Quantum Max Cut on a polyhedron of 4 triangles and 4 quadrilaterals, with weights

On 8 qubits, hᵢⱼ = (1 − SWAPᵢⱼ)/2 projects on a singlet. Bound the top eigenvalue λ of Σ w hᵢⱼ over the 14 edges:
w = 2 on 1–5, 1–6, 2–3, 2–8, 3–4, 3–5, 3–8, 4–5, 5–6, 6–7, 6–8, 7–8
w = 1 on 1–2, 4–7

Bounds are rounded outwards (lower ones down, upper ones up). Percentages come from the printed bounds, and the share of λ that the matching achieves is rounded down.

Any state's score bounds λ from below. A maximum cut, {1,3,5,7,8} | {2,4,6}, misses 1–5, 3–5, 3–8, 7–8, and scores 18/2 as a product state. Singlets on the matching 1–5, 2–8, 3–4, 6–7 leave 1/4 on the other edges, and score 8 + 18/4 = 12.5.

From above, a star of d edges has Σh ≤ (d+1)/2, so the positive parts of 2⟨h⟩ − 1 form a fractional matching. Its dual, yᵢ + yⱼ ≥ w with y = 1 on every vertex, gives λ ≤ (26 + 8)/2 = 17.

Squares of Hermitian operators are nonnegative, and expand by h² = h and {hᵢⱼ, hᵢₖ} = (hᵢⱼ + hᵢₖ − hⱼₖ)/2. Images are under the 8 symmetries generated by (3 8)(4 7)(5 6), (1 2)(3 5)(6 8) and (1 4 2 7)(3 8 6 5).
  (3 − 2(h₁₅ + h₁₆ + h₅₆))² = 9 − 6(h₁₅ + h₁₆ + h₅₆), weight 1, 4 images
The weighted sum is ≥ 0, with constant 4×9 = 36. Each coefficient of −h should reach 3w:
  1–2, 4–7: 0, short by 3 each
  8 edges like 1–5: 6
  3–5, 3–8, 5–6, 6–8: 6
Since h ≤ 1, λ ≤ (36 + 6)/3 = 14.

Diagonalization certifies 12.99999 ≤ λ ≤ 13.00001. Measured from the lower end, the stars are 31% off and these squares 7.7%. At level k of a hierarchy, a semidefinite program finds the best sum of squares of degree-k polynomials in Paulis or swaps:
  Pauli level 1 (6 moments): λ ≤ 17.0001, 31% off
  swap level 1 (41 moments): λ ≤ 13.3857, 3.0% off
  Pauli level 2 (41 moments): λ ≤ 13.2566, 2.0% off
  swap level 1 plus products of two edges (107 moments, 0.1 s): λ ≤ 13.00001, <0.001% off

Uncertified ⟨h⟩ at swap level 1 (in brackets, the top eigenstate), for one edge of each symmetry class: 0.76 (0.90) on 1–2, 0.47 (0.38) on 1–5, 0.54 (0.65) on 3–5.

Total spin 4 scores 0. For each lower total spin S, the top eigenvalue, and its bound from swap level 1 with ⟨hS²⟩ = S(S+1)⟨h⟩ imposed:
  S = 3, irrep [7,1], dimension 8 − 1 = 7: 6; bound 6.001
  S = 2, irrep [6,2], dimension 28 − 8 = 20: x/2 ≈ 10.383, where x³ − 38x² + 428x − 1456 = 0; bound 10.559
  S = 1, irrep [5,3], dimension 56 − 28 = 28: x/2 ≈ 12.129, where x⁴ − 66x³ + 1564x² − 15648x + 55104 = 0; bound 12.734
  S = 0, irrep [4,4], dimension 70 − 56 = 14: 13; bound 13.322
Only S = 0 has a bound reaching λ.

By the printed squares alone, the matching achieves 12.5/14 ≥ 89.2% of λ.